A local average in the lattice gas on the checkerboard lattice with two types of bond

The infinite checkerboard lattice has sites A and B in each cell (x,y). With a bare letter meaning cell 0, the bonds of type 1 are the translates of A–A(1,0), A–B, A–B(1,0), A–B(0,−1) and A–B(1,−1); those of type 2 are the translates of B–B(0,1). Each site holds n = 0 or 1 particles. The Boltzmann weight has a factor (1/10)^(nᵢnⱼ) for each bond of type 1, 3^(nᵢnⱼ) for each bond of type 2 and (1/4)^nᵢ for each site. Bound ⟨nᵢ⟩ on site B, averaged over the lattice's symmetries, in any periodic Gibbs state.

Bounds are rounded outwards (lower ones down, upper ones up), and the gaps between them come from the printed numbers.

Averaging over lattice symmetries keeps a state Gibbs. In a Gibbs state any finite set of free sites has Boltzmann probabilities given its boundary (the Dobrushin–Lanford–Ruelle equations), but the boundary's distribution is unknown. So any quantity's average lies between its least and greatest conditional mean, and terms that average to zero by symmetry may be added to it first. The tables give these conditional means, with one boundary state for each distinct row of means, and in each ⟨X⟩ is the wanted average.

Let site 0 = B be free, with the boundary 1 = A, 2 = A(−1,0), 3 = A(0,1), 4 = A(−1,1), 5 = B(0,1), 6 = B(0,−1). Take X = n₀ and Y = (n₅ + n₆)/2. By symmetry ⟨X⟩ = ⟨Y⟩.
boundary | odds 0:1 | X | Y | X + (25/26)(X − Y)
000000 | 4:1 | 1/5 | 0 | 0.392
000001 | 4:3 | 3/7 | 1/2 | 0.360
000011 | 4:9 | 9/13 | 1 | 67/169
000100 | 40:1 | 1/41 | 0 | 0.048
000101 | 40:3 | 3/43 | 1/2 | −0.344
000111 | 40:9 | 9/49 | 1 | −0.601
001100 | 400:1 | 1/401 | 0 | 0.005
001101 | 400:3 | 3/403 | 1/2 | −0.466
001111 | 400:9 | 9/409 | 1 | −0.918
011100 | 4000:1 | 1/4001 | 0 | 0.0005
011101 | 4000:3 | 3/4003 | 1/2 | −0.479
011111 | 4000:9 | 9/4009 | 1 | −0.957
111100 | 40000:1 | 1/40001 | 0 | 5×10⁻⁵
111101 | 40000:3 | 3/40003 | 1/2 | −0.481
111111 | 40000:9 | 9/40009 | 1 | −0.961
X is least at 111100, so ⟨X⟩ ≥ 1/40001. X + (25/26)(X − Y) is greatest at 000011, so ⟨X⟩ ≤ 67/169.

Using every such identity gives a linear program for the boundary states' probabilities. Each row below adds one set of free sites, which replaces any that it contains. Ill-conditioning stops the optimization short in row 8. Gaps are relative to |⟨nᵢ⟩|, which is 0.280 at the last row's midpoint.
region added | unknowns | ⟨nᵢ⟩ ≥ | ⟨nᵢ⟩ ≤ | gap | time
each single site | 48 | 0.209 | 0.330 | 43% | 0.01 s
B, B(0,1) | 108 | 0.254 | 0.319 | 23% | 0.02 s
B(0,−1), A | 340 | 0.262 | 0.292 | 11% | 0.1 s
A, A(1,0) | 424 | 0.266 | 0.292 | 9.3% | 0.2 s
B(0,−1), B(1,−1), A | 440 | 0.266 | 0.292 | 9.3% | 0.1 s
A, B, A(0,1) | 712 | 0.266 | 0.292 | 9.3% | 1 s
A, B, B(1,0), A(0,1) | 244 | 0.266 | 0.292 | 9.3% | 0.06 s
B(0,−1), A, B, B(1,0), A(0,1) | 1,108 | 0.266 | 0.292 | 9.3% | 9 s
A, B, B(1,0), B(0,1), B(1,1), A(0,2) | 1,684 | 0.271 | 0.288 | 6.1% | 17 s
A, B, B(1,0), A(0,1), B(0,1), B(1,1), A(0,2) | 372 | 0.271 | 0.288 | 6.1% | 0.6 s

In row 7, the range is [0.002, 0.692] from one region and its own symmetries alone, [0.128, 0.350] with identities between single sites and [0.262, 0.296] with those between pairs. The largest shifts, in total variation, that each neighbour alone can cause in a site's distribution sum to as much as 4×324/637 + 2×24/91 ≈ 2.56, so Dobrushin's criterion does not apply. With the weight (1/10)^(nᵢnⱼ) changed to w^(nᵢnⱼ), row 7 gives [0.266, 0.293] at w = 1/20, [0.267, 0.292] at w = 1/6 and [0.269, 0.292] at w = 1/4.